A lower bound from overlapping impurity models for an acyclic C₁₃H₁₅ cation in the Hubbard model

The neutral parent is C₁₃H₁₅, with the SMILES [CH2]C(=C)C=CC=CC=C(C=C)C=C. Its 13 carbons, numbered in that order, have one π orbital each, and the 12 bonds are 1–2–3, 4–5–…–11, 12–13, 2–4 and 9–12. The Hamiltonian is H = −t Σ hᵢⱼ + U Σ nᵢ↑nᵢ↓, where hᵢⱼ = Σσ (c†ᵢσ cⱼσ + h.c.) hops along a bond. Here t = 1 and U = 1, so energies are in units of t.

We bound E₀, the lowest energy of this finite lattice model with 12 π electrons, by writing H as small impurity models plus free electrons.

Bounds are rounded outwards (lower ones down, upper ones up). Gaps and their percentages come from the printed numbers.

The Hückel levels are ±2.062, ±1.909, ±1.494, ±1, ±0.893, ±0.269 and 0, so 12 free electrons close a shell below a gap of 0.269. The best determinant found, with Sᶻ = 1, gives −12.410 and a matrix-product state of bond dimension 320 gives E₀ ≤ −12.654. The difference, 0.244, serves as the correlation energy.

Let P be the spin-summed density matrix of free electrons at a temperature τ. For τ = 0.2, the best of seven tried for single atoms, the chemical potential is −0.17 and the occupations, each rounded from its full value, are over 1.99 (×3), 1.97, 1.95, 1.25, 0.61, 0.20, 0.01 (×2) and under 0.01 (×3). In P, atom i is tied to just one other orbital, its bath fᵢ ∝ Σ Pᵢⱼcⱼ over j ≠ i. Since n↑n↓ = 0.5(n − 1)² + 0.5(n − 1), we take from H, for each atom, the two-orbital piece 0.5(nᵢ − 1)² − vΣσ(c†ᵢσfᵢσ + h.c.) + a(nᵢ − 1) + b(Σσ f†ᵢσfᵢσ − 1), with fᵢ normalized. What remains has no interaction, and the lowest energies of all the parts add up to a lower bound, although the fᵢ overlap. A piece's lowest energy is taken over all electron numbers. Below, fᵢ is row i of 100P, rounded and without its smallest entries, for the first of the equivalent atoms; v, a and b are tuned; and the slack is the piece's mean in the symmetry-averaged trial state less its bound.

atoms | fᵢ ∝ | v | a | b | energy ≥ | slack
1, 3 | 62c₂ − 18c₅ + 17c₃ + 8c₇ + 5c₄ − 4c₆ + 3c₈ − 3c₉ | 0.09 | 0.26 | −0.07 | −0.0821 | 0.072
2 | 62c₁ + 62c₃ + 45c₄ − 10c₆ + 4c₈ | 0.73 | 0.83 | 0.64 | −1.2400 | 0.008
4 | 70c₅ + 45c₂ − 21c₇ + 8c₆ + 8c₉ − 6c₈ + 5c₁ + 5c₃ − 5c₁₁ − 5c₁₃ | 0.18 | 0.21 | 0.09 | −0.1929 | 0.075
5 | 70c₄ + 59c₆ − 18c₁ − 18c₃ − 17c₈ + 4c₁₀ + 4c₁₂ + 3c₇ − 3c₉ + 3c₁₁ + 3c₁₃ | 0.41 | 0.15 | 0.05 | −0.6105 | 0.024
6 | 63c₇ + 59c₅ − 16c₉ − 10c₂ + 10c₁₁ + 10c₁₃ + 8c₄ + 6c₈ − 4c₁ − 4c₃ | 0.2 | 0.19 | 0.08 | −0.2257 | 0.065
7 | 63c₆ + 63c₈ − 21c₄ − 11c₁₀ − 11c₁₂ + 8c₁ + 8c₃ + 5c₉ − 5c₁₁ − 5c₁₃ + 3c₅ | 0.31 | 0.13 | 0.03 | −0.4220 | 0.037
8 | 63c₇ + 58c₉ − 21c₁₁ − 21c₁₃ − 17c₅ − 6c₄ + 6c₆ + 4c₂ + 3c₁ + 3c₃ | 0.24 | 0.12 | 0.04 | −0.2934 | 0.048
9 | 58c₈ + 48c₁₀ + 48c₁₂ − 16c₆ + 8c₄ + 7c₁₁ + 7c₁₃ + 5c₇ − 3c₁ − 3c₃ − 3c₅ | 0.24 | 0.2 | 0.11 | −0.2940 | 0.060
10, 12 | 83c₁₁ + 48c₉ − 15c₁₃ − 11c₇ + 4c₅ | 0.58 | 0.4 | 0.37 | −0.9369 | 0.013
11, 13 | 83c₁₀ − 21c₈ − 15c₁₂ + 10c₆ + 7c₉ − 7c₁₃ − 5c₄ − 5c₇ + 3c₅ | 0.21 | 0.17 | 0.07 | −0.2421 | 0.044

The 13 pieces add up to at least −5.8007. H's one-body matrix less theirs has eigenvalues e = −1.776, −1.698, −1.173, −0.690, −0.521, −0.305, −0.304, −0.301, −0.300, −0.170, 0.145, 0.700 and 1.122, and the remainder is Σ e(n − 1) over those orbitals, plus (U/2)(12 − 13) = −0.5. With 12 electrons Σ e(n − 1) is at least −7.056, so E₀ ≥ −0.5 − 7.056 − 5.8007 = −13.3567. The 13 pieces' slacks add up to 0.575, which is 82% of the 0.7027 between this and the upper bound. The pieces take so much hopping that the gap at the Fermi level shrinks from 0.269 to almost nothing in the remainder.

With P unrounded, τ sets how far the baths reach. A piece can also be a bond with its baths (orthogonalized to it and each other), any one-body terms and tuned shares of U. Each bound is found and verified in about 0.2 s for atoms and 0.8 s for bonds, and gaps are shares of the correlation energy.

τ | neighbours' share of Σ Pᵢⱼ², i ≠ j | E₀ ≥ from 13 atoms | gap | E₀ ≥ from 12 bonds | gap
0.1 | 88% | −13.431 | 318% | −12.874 | 90%
0.2 | 91% | −13.358 | 289% | −12.903 | 102%
0.3 | 94% | −13.369 | 293% | −12.892 | 98%
0.5 | 97% | −13.452 | 327% | −12.891 | 97%
0.7 | 99% | −13.526 | 357% | −12.915 | 107%
1 | 99% | −13.597 | 386% | −12.947 | 120%
2 | 99.9% | −13.669 | 416% | −12.986 | 136%

At τ = 0.1, the 13 connected triples with their baths (up to six orbitals, 26 s) give E₀ ≥ −12.703, a gap of 20%. Without baths, the bounds and gaps are −15.256 (1066%) for atoms, −14.261 (659%) for bonds, −13.499 (346%) for triples and −13.058 (166%) for connected sets of four. At best, −12.703 ≤ E₀ ≤ −12.654. At other U, the best of those temperatures give:

U | best determinant | E₀ ≤ | τ | E₀ ≥ from atoms | gap | τ | E₀ ≥ from bonds | gap
0.5 | −13.821 | −13.886 | 0.1 | −14.130 | 375% | 0.1 | −13.949 | 97%
2 | −9.938 | −10.716 | 0.5 | −12.043 | 171% | 0.7 | −11.180 | 60%
4 | −6.441 | −8.073 | 1 | −10.208 | 131% | 1 | −8.873 | 49%
8 | −3.985 | −5.544 | 2 | −8.401 | 183% | 1 | −6.797 | 80%